Ising model on the centred rectangular lattice, with J₁, J₂, J₃, W and h

The infinite centred rectangular lattice consists of the integer points (x, y) with x + y even, with metric R² = x² + 2y². Each site has a spin σ = ±1, and H = Σ J σᵢσⱼ + Σ W σᵢσⱼσₖ − Σ h σᵢ, counting each pair once, with couplings labelled by symmetry class. W acts on every image of the straight row (0,0), (1,1), (2,2) (2 per site).

class | R² | example | pairs per site
1 | 3 | (0,0) to (1,1) | 2
2 | 4 | (0,0) to (2,0) | 1
3 | 8 | (0,0) to (0,2) | 1

Bound the ground-state energy per site, E₀, for (J₁, J₂, J₃, W, h) = (20, −18, 17, −10, 35), (6, 3, 6, 1, 35), (4, 1, 1, 1, 22), (3, 1, −1, 1, 6) and (4, 4, 1, −1, 7).

With spatial averages M = ⟨σ⟩, C = ⟨σᵢσⱼ⟩ and T = ⟨σᵢσⱼσₖ⟩, the energy per site is E = 2J₁C₁ + J₂C₂ + J₃C₃ + 2WT − hM. An inequality that holds in every state of a small cluster can be averaged over all the cluster's symmetry images. That makes it a linear constraint on these moments in any configuration, periodic or not. Below, a, b, c, … are the values on a cluster's sites, in order, and brackets give the classes of their pairs. Each step adds a constraint that the last optimum violates, and minimizes E again. The steps were picked from a wider search, with the final certificate known.

For (20, −18, 17, −10, 35), E = −35M + 40C₁ − 18C₂ + 17C₃ − 20T. Term by term, E ≥ −130 at the moments (M, C₁, C₂, C₃, T) = (1, −1, 1, −1, 1).
On the pair a (0,0), b (1,1) [in class 1], L₁ = ⟨(1−a)(1−b)⟩ = 1 − 2M + C₁ ≥ 0. It was −2 at the last optimum; now linear programming gives E ≥ −95 at (0, −1, 1, −1, 1).
On the triangle a (0,0), b (1,1), c (0,2) [ab, bc in class 1; ac in 3], ⟨(a+b+c)²⟩ = 3 + 4C₁ + 2C₃ ≥ 1, as the sum is odd, so L₂ = 1 + 2C₁ + C₃ ≥ 0. It was −2; now E ≥ −145/2 at (1/2, 0, 1, −1, 1).
On (0,0), (0,2) [in class 3], L₃ = ⟨(1−a)(1−b)⟩ = 1 − 2M + C₃ ≥ 0. It was −1; now E ≥ −206/3 at (1/3, −1/3, 1, −1/3, 1).
On (0,0), (1,1), (2,2), add these lines, whose means follow the arrows:
  −(a + c) → −2M
  ab + bc → 2C₁
  −2abc → −2T
Over 2³ states the least sum is −2, so L₄ = 1 − M + C₁ − T ≥ 0. It was −2/3; now E ≥ −166/3 at (1/3, −1/3, 1, −1/3, 1/3).
On a (0,0), b (2,0), c (1,1), d (0,2), add:
  −(b + c + d) → −3M
  bc + cd → 2C₁
  −ab → −C₂
  ad → C₃
  −bcd → −T
Over 2⁴ states the least sum is −2, so L₅ = 2 − 3M + 2C₁ − C₂ + C₃ − T ≥ 0. It was −4/3; now E ≥ −136/3 at (−1/3, −1/3, 1, −1/3, 1).
The certificate is E + 136/3 = (22/3)L₂ + 6L₄ + (29/3)L₅ + (25/3)(1 − C₂) + (13/3)(1 − T), in which no term is negative. From above, a search of periodic cells suggests σ = +1 only where y ≡ 0 mod 3 (3-site cell). Per cell 4 of 6, 0 of 3 and 2 of 3 pairs are antiparallel, which matches the optimum, so E₀ = −136/3.
Relative to the ordering energy (a uniformly random configuration’s energy minus this one’s), 136/3, the gap went 187%, 110%, 60%, 51%, 22%, 0, and dropping one constraint reopens it to 32% (L₂), 8.8% (L₄) or 22% (L₅). For general couplings the multipliers are (2J₁ + J₃ − h)/3 on L₂, 2J₁ − 2J₃ on L₄, (2J₃ + h − 2J₁)/3 on L₅, (2J₁ − 3J₂ − 2J₃ − h)/3 on (1 − C₂) and (4J₃ − 4J₁ − 6W − h)/3 on (1 − T). Varying h alone, the proof holds for 6 ≤ h ≤ 48. Above 48 the structure is beaten by σ = −1 only where x ≡ 0 mod 2 (2-site cell), with moments (0, −1, 1, 1, 0).

For (6, 3, 6, 1, 35), E = −35M + 12C₁ + 3C₂ + 6C₃ + 2T. With L₁ to L₅, E ≥ −68/3 at (1/3, −1/3, −1, −1/3, −1).
On (0,0), (2,0) [in class 2], L₆ = ⟨(1−a)(1−b)⟩ = 1 − 2M + C₂ ≥ 0. It was −2/3; now E ≥ −62/3 at (1/3, −1/3, −1/3, −1/3, −1).
On the rhombus a (1,−1), b (0,0), c (2,0), d (1,1) [ab, ac, bd, cd in 1; bc in 2; ad in 3], ⟨(a+b+c+d−1)²⟩ = 5 − 8M + 8C₁ + 2C₂ + 2C₃ ≥ 1, so L₇ = 2 − 4M + 4C₁ + C₂ + C₃ ≥ 0. It was −4/3; now E ≥ −39/2 at (1/2, 0, 0, 0, −1).
On the sites of L₄, add:
  −(a + c) → −2M
  −(ab + bc) → −2C₁
  2abc → 2T
Over 2³ states the least sum is −2, so L₈ = 1 − M − C₁ + T ≥ 0. It was −1/2; now E ≥ −37/2 at (1/2, 0, 0, 0, −1/2).
On a (0,0), b (2,0), c (1,1), d (0,2), e (2,2), add:
  −3(a + b + d + e) − 4c → −16M
  ac + bc + cd + ce → 4C₁
  2(ab + de) → 4C₂
  2(ad + be) → 4C₃
  2(ace + bcd) → 4T
Over 2⁵ states the least sum is −8, so L₉ = 2 − 4M + C₁ + C₂ + C₃ + T ≥ 0. It was −1/2; now E ≥ −35/2 at (1/2, 0, 0, 0, 0).
The certificate is E + 35/2 = (17/2)L₁ + (29/8)L₃ + (5/8)L₆ + (3/8)L₇ + 2L₉. Take σ = −1 only where 3x − y ≡ 0 mod 8 (4-site cell). Per cell 4 of 8, 2 of 4 and 2 of 4 pairs are antiparallel, which matches the optimum, so E₀ = −35/2.
Relative to the ordering energy, 35/2, the gap went 30%, 18%, 11%, 5.7%, 0, and dropping one constraint reopens it to 28% (L₁), 9.4% (L₃), 2.9% (L₆), 2.9% (L₇) or 5.7% (L₉). The simpler choice of σ = −1 only where y ≡ 0 mod 3 (3-site cell) has moments (1/3, −1/3, 1, −1/3, −1), so the certificate's nonzero term is L₆ = 4/3, and it lies (5/8)·(4/3) = 5/6 above the lower bound.

For (4, 1, 1, 1, 22), E = −22M + 8C₁ + C₂ + C₃ + 2T. With L₁ to L₉, E ≥ −58/5 at (3/5, 1/5, 1/5, 1/5, −1/5).
The certificate is E + 58/5 = (42/5)L₁ + (1/5)L₃ + (1/5)L₆ + (6/5)L₈ + (4/5)L₉. Take σ = −1 only where 2x + y ≡ 0 mod 5 (5-site cell). Per cell 4 of 10, 2 of 5 and 2 of 5 pairs are antiparallel, which matches the optimum, so E₀ = −58/5.
Relative to the ordering energy, 58/5, dropping one constraint reopens the gap to 52% (L₁), 0.99% (L₃), 3.4% (L₆), 21% (L₈) or 3.4% (L₉). As C₃ = 1/5 − (4/5)L₁ + (3/5)L₃ − (2/5)L₆ − (2/5)L₈ + (2/5)L₉, any configuration within ε of E₀ has 1/5 − 2ε ≤ C₃ ≤ 1/5 + 3ε.

For (3, 1, −1, 1, 6), E = −6M + 6C₁ + C₂ − C₃ + 2T. With L₁ to L₉, E ≥ −8 at (0, −1, 1, 1, −1).
On the sites of L₄, add:
  a + c → 2M
  ab + bc → 2C₁
  2abc → 2T
Over 2³ states the least sum is −2, so L₁₀ = 1 + M + C₁ + T ≥ 0. It was −1; now E ≥ −22/3 at (1/3, −1/3, −1/3, 1, −1).
The certificate is E + 22/3 = (8/3)L₁ + (2/3)L₆ + (1/3)L₇ + 2L₁₀ + (4/3)(1 − C₃). Take σ = −1 only where x ≡ 0 mod 3 (3-site cell). Per cell 4 of 6, 2 of 3 and 0 of 3 pairs are antiparallel, which matches the optimum, so E₀ = −22/3.
Relative to the ordering energy, 22/3, the gap went 9.1%, 0, and dropping one constraint reopens it to 9.1% (L₁), 9.1% (L₇) or 9.1% (L₁₀). Dropping just L₆ costs nothing. For general couplings the multipliers are (6W + 2h − 2J₁ − 4J₂)/3 on L₁, (4J₂ + 6W + h − 4J₁)/6 on L₆, (4J₁ + 2J₂ − 6W − h)/6 on L₇, 2W on L₁₀ and (4J₁ + 2J₂ − 6J₃ − 6W − h)/6 on (1 − C₃). Varying W alone, the proof holds for 1/3 ≤ W ≤ 4/3. Below 1/3 the structure is beaten by σ = −1 only where x ≡ 0 mod 2 (2-site cell), with moments (0, −1, 1, 1, 0).

For (4, 4, 1, −1, 7), E = −7M + 8C₁ + 4C₂ + C₃ − 2T. With L₁ to L₁₀, E ≥ −17/2 at (−1/2, −1, −1, 1, 1/2).
On (0,0), (2,0), (1,1) [ac, bc in 1; ab in 2], (a+b+c)² ≥ 1 gives L₁₁ = 1 + 2C₁ + C₂ ≥ 0. It was −2; now E ≥ −7 at (0, 0, −1, −1, 1).
On a (0,0), b (2,0), c (−1,1), d (1,1), e (3,1), f (0,2), g (2,2), add:
  −3(a + b + f + g) − 4(c + d + e) → −24M
  4(ac + be + cf + eg) + 3(ad + bd + df + dg) → 28C₁
  4(cd + de) + 2(ab + fg) → 12C₂
  2(af + bg) → 4C₃
  −2(adg + bdf) → −4T
Over 2⁷ states the least sum is −16, so L₁₂ = 4 − 6M + 7C₁ + 3C₂ + C₃ − T ≥ 0. It was −1; now E ≥ −6 at (0, 0, −1, 0, 1).
On a (−2,0), b (0,0), c (2,0), d (−1,1), e (1,1), f (−2,2), g (0,2), k (2,2), add:
  −(a + b + c + d + e + f + g + k) → −8M
  2(bd + be + dg + eg) → 8C₁
  3de + ab + bc + fg + gk → 7C₂
  af + ck − bg → C₃
  −(adg + bdf + bek + ceg) → −4T
Over 2⁸ states the least sum is −8, so L₁₃ = 8 − 8M + 8C₁ + 7C₂ + C₃ − 4T ≥ 0. It was −3; now E ≥ −136/25 at (1/5, −7/25, −11/25, 1, 13/25).
On a (0,0), b (2,0), c (−1,1), d (1,1), e (0,2), add:
  −(a + b + c + d + e) → −5M
  ac + ad + bd + ce + de → 5C₁
  ab + cd → 2C₂
  −bde → −T
Over 2⁵ states the least sum is −3, so L₁₄ = 3 − 5M + 5C₁ + 2C₂ − T ≥ 0. It was −4/5; now E ≥ −27/5 at (0, −3/10, −2/5, 0, 7/10).
On a (1,−1), b (0,0), c (2,0), d (−1,1), e (1,1), f (0,2), g (2,2), add:
  −(c + e + g) − 2(a + b + f) − 3d → −12M
  3(bd + df) + 2(ab + ac + be + ef) + ce + eg → 16C₁
  3de + bc + fg → 5C₂
  bf + cg → 2C₃
  dg − cd → 0, in a further class 4, with R² = 11
  −(beg + cef) − 2abd → −4T
Over 2⁷ states the least sum is −9, so L₁₅ = 9 − 12M + 16C₁ + 5C₂ + 2C₃ − 4T ≥ 0. It was −3/5; now E ≥ −16/3 at (1/3, 0, −1/3, −1/3, 2/3).
The certificate is E + 16/3 = (5/9)L₁₂ + (2/9)L₁₃ + (1/9)L₁₄ + (1/9)L₁₅. Take σ = −1 only where 5x − y ≡ 0, 4 mod 12 (6-site cell). Per cell 6 of 12, 4 of 6 and 4 of 6 pairs are antiparallel, which matches the optimum, so E₀ = −16/3.
Relative to the ordering energy, 16/3, the gap went 59%, 31%, 13%, 2.0%, 1.3%, 0, and dropping one constraint reopens it to 3.1% (L₁₂), 13% (L₁₃), 1.8% (L₁₄) or 1.3% (L₁₅). The simpler choice of σ = −1 only where x − y ≡ 0 mod 4 (2-site cell) has moments (0, 0, −1, −1, 0), so the certificate's nonzero terms are L₁₄ = 1 and L₁₅ = 2, and it lies (1/9)·1 + (1/9)·2 = 1/3 above the lower bound.

The searches whose results were kept took 1 s.